Lowest level of a quantum-well structure with 350 meV barriers

In this cross-section the outer rectangles reach to infinity. The inner columns are 3, 5 and 5 nm wide, and the inner rows, from the top, 8, 3 and 6 nm high.

  1    2    3    4    5
  6    7   [8]  [9]  10
 11  [12] [13] [14]  15
 16  [17]  18  [19]  20
 21   22   23  [24]  25

Brackets mark the well material, with V = 0 and effective mass m = 0.067. Elsewhere V = 350 meV and m = 0.1. Bound the lowest level E of −∇·c∇ + V in the plane, where c = (38.1/m) meV·nm², and its binding energy below the continuum of the quantum wells. Where is the coarse lower bound's slack?

Bounds, including those on the binding energy, are rounded outwards (lower ones down, upper ones up). Gaps and binding energies come from the printed bounds.

In meV and nm, c = 568.7 in the well and 381.0 outside. Motion along any one column or row costs at least that line's one-dimensional lowest level ε.

line | well widths | ε ≥
column 1, 6, 11, 16, 21 | no well | 350
column 2, 7, 12, 17, 22 | 9 nm | 38.2
column 3, 8, 13, 18, 23 | 11 nm | 28.1
column 4, 9, 14, 19, 24 | unbounded | 0
column 5, 10, 15, 20, 25 | no well | 350
row 1, 2, 3, 4, 5 | no well | 350
row 6, 7, 8, 9, 10 | 10 nm | 32.6
row 11, 12, 13, 14, 15 | 13 nm | 21.6
row 16, 17, 18, 19, 20 | 3 nm and 5 nm | 84.8
row 21, 22, 23, 24, 25 | 5 nm | 84.8

The outermost lines put the continuum's edge between 84.8896 and 84.8897. With ε as the potential along the other axis, and the smaller c throughout, the adiabatic bound is E ≥ 33.7 by columns and 46.4 by rows. Hard walls around a 10×11 nm rectangle give E ≤ 568.7×221π²/12100 ≤ 102.6, too high to show binding.

Hersch's method gives each shared border its own number p, and adds p∫ψ² over that border to the energy on one side and −p∫ψ² on the other, which changes nothing in total. Each rectangle then separates into intervals with these Robin coefficients at their ends (c∂ψ/∂n + pψ = 0), and E is at least the lowest rectangle's level. The table gives each interval's two coefficients and its ground state, with rounded constants and coordinates measured within the rectangle, and adds up the exact levels, each rounded down.

rectangle | x ends: ground state | y ends: ground state | level ≥
1 | (open, −334): exp(0.877x) | (−25, open): exp(−0.0656y) | 350 − 292.8 − 1.7 = 55.5
2 | (334, −286): sinh(0.749x + 1.3) | (−176, open): exp(−0.462y) | 350 − 214.0 − 81.4 = 54.6
3 | (286, 3): sin(0.255x + 0.33) | (−349, open): exp(−0.916y) | 350 + 24.7 − 319.7 = 55.0
4 | (−3, 237): sin(0.235(5−x) + 0.36) | (−347, open): exp(−0.911y) | 350 + 21.0 − 316.1 = 54.9
5 | (−237, open): exp(−0.622x) | (−237, open): exp(−0.622y) | 350 − 147.5 − 147.5 = 55.0
6 | (open, −276): exp(0.724x) | (−190, 25): cosh(0.499(8−y) + 0.13) | 350 − 200.0 − 94.9 = 55.1
7 | (276, −327): cosh(0.859x + 1.2) | (−77, 176): sinh(0.195(8−y) + 0.45) | 350 − 281.3 − 14.5 = 54.2
8 | (327, 1): sin(0.237x + 0.39) | (38, 349): sin(0.198(8−y) + 0.31) | 32.0 + 22.2 = 54.2
9 | (−1, 343): sin(0.238(5−x) + 0.38) | (37, 347): sin(0.197(8−y) + 0.31) | 32.1 + 22.1 = 54.2
10 | (−343, open): exp(−0.900x) | (20, 237): sin(0.192(8−y) + 0.30) | 350 − 308.8 + 14.0 = 55.2
11 | (open, −372): exp(0.976x) | (70, 190): cos(0.425y − 0.41) | 350 − 363.3 + 68.6 = 55.3
12 | (372, −155): sinh(0.193x + 0.30) | (190, 77): cos(0.365y − 0.74) | −21.2 + 75.8 = 54.6
13 | (155, −27): sin(0.152x + 0.51) | (268, −38): sin(0.269y + 0.52) | 13.1 + 41.2 = 54.3
14 | (27, 338): sin(0.266(5−x) + 0.42) | (105, −37): cos(0.158y − 0.86) | 40.0 + 14.1 = 54.1
15 | (−338, open): exp(−0.887x) | (42, −20): cos(0.113y − 0.77) | 350 − 299.9 + 4.8 = 54.9
16 | (open, −331): exp(0.869x) | (284, −70): sinh(0.145y + 0.20) | 350 − 287.6 − 8.0 = 54.4
17 | (331, 123): cos(0.452x − 0.91) | (389, −190): sinh(0.330y + 0.53) | 116.2 − 61.9 = 54.3
18 | (−123, −193): cosh(0.528x − 0.71) | (9, −268): cosh(0.704y + 0.034) | 350 − 106.4 − 188.7 = 54.9
19 | (193, 334): sin(0.357(5−x) + 0.55) | (135, −105): sinh(0.179y + 0.98) | 72.4 − 18.2 = 54.2
20 | (−334, open): exp(−0.877x) | (94, −42): sinh(0.0592y + 0.24) | 350 − 292.8 − 1.4 = 55.8
21 | (open, −178): exp(0.467x) | (open, −284): exp(0.745y) | 350 − 83.2 − 211.7 = 55.1
22 | (178, 212): cos(0.518x − 0.73) | (open, −389): exp(1.02y) | 350 + 102.3 − 397.2 = 55.1
23 | (−212, −335): cosh(0.880x − 0.74) | (open, −9): exp(0.0236y) | 350 − 295.4 − 0.3 = 54.3
24 | (335, 322): sin(0.390x + 0.59) | (open, −135): exp(0.237y) | 86.7 − 32.1 = 54.6
25 | (−322, open): exp(−0.845x) | (open, −94): exp(0.247y) | 350 − 272.2 − 23.2 = 54.6

Hence E ≥ 54.1, set by rectangle 14. Subdividing tightens this. Each row below uses the optimal p on its grid for the lower bound, and Rayleigh–Ritz with piecewise biquadratic functions for the upper one. Those end in exponential tails.

parts per inner side | per open side | numbers p | lower | upper | gap/binding | time
1 | 1 | 40 | 54.31 | 55.89 | 5.3% | 6 ms
2 | 2 | 180 | 54.76 | 55.36 | 2.0% | 20 ms
4 | 4 | 760 | 55.04 | 55.21 | 0.57% | 70 ms
8 | 8 | 3120 | 55.139 | 55.177 | 0.13% | 0.4 s
16 | 17 | 13284 | 55.1650 | 55.1742 | 0.031% | 3.4 s

It binds by 29.7154 to 29.7247 meV (the table divides by the first), where the adiabatic bound allows 38.5 and the certificate 30.8.

With undivided rectangles, the best p makes all 25 levels equal, and their Lagrange multipliers act as probabilities. On the best trial state the 25 inequalities have a total slack of 55.1742 − 54.31 ≈ 0.86. The shares, uncertified, are:

rectangle | multiplier | trial probability | slack
9 | 32.4% | 33.7% | 1.1%
8 | 32.9% | 33.4% | 3.7%
14 | 12.0% | 12.0% | 9.7%
13 | 10.7% | 10.2% | 9.9%
19 | 6.1% | 5.2% | 16.9%
18 | 1.0% | 1.1% | 34.7%
7 | 0.9% | 0.9% | 12.5%
12 | 1.1% | 0.9% | 6.3%
10 | 0.8% | 0.8% | <0.1%
17 | 0.3% | 0.2% | 3.5%
the other 15 together | 1.8% | 1.6% | 1.7%